A particle in a polyiamond of 28 triangles

·· ·· ·· ·· ▲A ▼B ·· ·· ·· ·· ··
·· ▲C ▼D ▲E ▼F ▲G ▼H ▲I ·· ·· ··
▲J ▼K ▲L ▼M ▲N ▼O ▲P ▼Q ▲R ▼S ▲T
·· ▲U ▼V ▲W ▼X ▲Y ▼Z ▲a ·· ·· ··
·· ·· ·· ▼b ·· ·· ·· ·· ·· ·· ··

These equilateral triangles of side 1 are joined along their common edges. Bound the lowest eigenvalue λ₁ of the continuum −∇² with hard walls. Then enclose the next levels.

Bounds are rounded outwards (lower ones down, upper ones up), and the tabulated levels μ are rounded down. Gaps and ratios come from the printed bounds.

The area is 7√3, so Faber–Krahn gives λ₁ ≥ 1.498. Along the three lattice directions, chord lengths ℓ are at most (6, 4, 4) in O; (4, 4, 4) in F and G; (6, 4, 3) in L, M, N and P. Each chord costs at least π²/ℓ², |∇ψ|² is 2/3 of the three squared derivatives' sum, and no triangle, listed or not, has a smaller Σ1/ℓ² than the first, so λ₁ ≥ (2π²/3)(1/36 + 1/16 + 1/16) ≥ 1.005.

Crouzeix–Raviart functions are linear on each triangle and match only at edge midpoints. Their lowest level μ obeys μu = 16u − 4s, where s sums u over the other edges of an edge's two triangles. By Collatz–Wielandt, the largest s/u for any positive u on the 32 inner edges bounds μ from below:

edge | u | s | s/u ≤
AB | 11 | 39 | 3.546
AF | 39 | 11 + 64 + 63 = 138 | 3.539
CD | 21 | 28 + 46 = 74 | 3.524
CK | 28 | 21 + 24 + 55 = 100 | 3.572
DE | 46 | 21 + 64 + 80 = 165 | 3.587
EF | 64 | 39 + 46 + 80 + 63 = 228 | 3.563
EM | 80 | 46 + 64 + 82 + 94 = 286 | 3.575
FG | 63 | 39 + 64 + 45 + 77 = 225 | 3.572
GH | 45 | 63 + 77 + 20 = 160 | 3.556
GO | 77 | 63 + 45 + 92 + 75 = 275 | 3.572
HI | 20 | 45 + 26 = 71 | 3.550
IQ | 26 | 20 + 49 + 23 = 92 | 3.539
JK | 24 | 28 + 55 = 83 | 3.459
KL | 55 | 28 + 24 + 82 + 63 = 197 | 3.582
LM | 82 | 80 + 55 + 63 + 94 = 292 | 3.561
LV | 63 | 55 + 82 + 33 + 53 = 223 | 3.540
MN | 94 | 80 + 82 + 92 + 83 = 337 | 3.586
NO | 92 | 77 + 94 + 83 + 75 = 329 | 3.577
NX | 83 | 94 + 92 + 61 + 50 = 297 | 3.579
OP | 75 | 77 + 92 + 49 + 51 = 269 | 3.587
PQ | 49 | 26 + 75 + 51 + 23 = 175 | 3.572
PZ | 51 | 75 + 49 + 35 + 24 = 183 | 3.589
QR | 23 | 26 + 49 + 7 = 82 | 3.566
RS | 7 | 23 + 2 = 25 | 3.572
ST | 2 | 7 | 3.500
UV | 33 | 63 + 53 = 116 | 3.516
VW | 53 | 63 + 33 + 61 + 32 = 189 | 3.567
WX | 61 | 83 + 53 + 32 + 50 = 218 | 3.574
Wb | 32 | 53 + 61 = 114 | 3.563
XY | 50 | 83 + 61 + 35 = 179 | 3.580
YZ | 35 | 51 + 50 + 24 = 125 | 3.572
Za | 24 | 51 + 35 = 86 | 3.584

So μ ≥ 16 − 4×61/17 = 28/17, from PZ. Liu's bound 1/λ₁ ≤ 1/μ + (0.1893h)² allows for what such functions miss on triangles of side h. With h = 1 it gives λ₁ ≥ 1.555. From above, take a continuous piecewise linear ψ with these values on the lattice with h = 1/2, where dots lie on the wall:

                     ·   ·   ·
                   ·   1   ·
         ·   ·   ·   4   ·   ·   ·
       ·   4   7   9   9   7   4   ·
     ·   4   9  13  15  13   9   4   ·   ·   ·
   ·   2   7  13  16  16  12   7   2   0   0   ·
 ·   ·   ·   8  13  14  12   8   ·   ·   ·   ·   ·
       ·   3   7   9   8   6   3   ·
     ·   ·   ·   3   ·   ·   ·   ·   ·
               ·   ·
                 ·

With Σψ² = 2891 and Σψψ′ = 7513 over neighbouring pairs, λ₁ ≤ 32(8673 − 7513)/(8673 + 7513) ≤ 2.294. On finer meshes, the same two methods give:

h | edges | μ | lower | upper | gap/upper | time
1/2 | 148 | 1.9384 | 1.905 | 2.283 | 17% | 10 ms
1/4 | 632 | 2.0252 | 2.016 | 2.151 | 6.3% | 30 ms
1/8 | 2608 | 2.059 | 2.056 | 2.107 | 2.4% | 60 ms
1/16 | 10592 | 2.072 | 2.071 | 2.092 | 1.0% | 1.3 s (also bounding λ₂ to λ₉)

The finest mesh also proves λ₂ ≥ ρ = 4.42. For a normalized trial state u of energy Λ < ρ and a field σ with div σ = −Λu, let η² = ∫|σ − ∇u|². Lehmann–Goerisch gives 1/λ₁ ≤ 1/Λ + ρη²/(Λ²(ρ − Λ)).

degree | triangles | η² | lower | upper Λ | gap/upper | time
2 | 112 | 0.036 | 2.040 | 2.107 | 3.2% | 20 ms
4 | 112 | 0.0089 | 2.070 | 2.087 | 0.81% | 30 ms
2 | 252, graded | 0.0051 | 2.0763 | 2.0860 | 0.47% | 30 ms
4 | 392, graded | 4.2×10⁻⁵ | 2.081408 | 2.081488 | 0.0038% | 0.1 s

With λ₆ ≥ 11.5 and five trial states of degree 4, the matrix form of the same bound gives:

level | Liu, h = 1/16 | lower | upper | upper over λ₁'s
2 | 4.428 | 4.45187 | 4.45221 | 2.14
3 | 5.878 | 5.90501 | 5.90535 | 2.84
4 | 7.748 | 7.7931 | 7.7943 | 3.74
5 | 8.779 | 8.81111 | 8.81174 | 4.23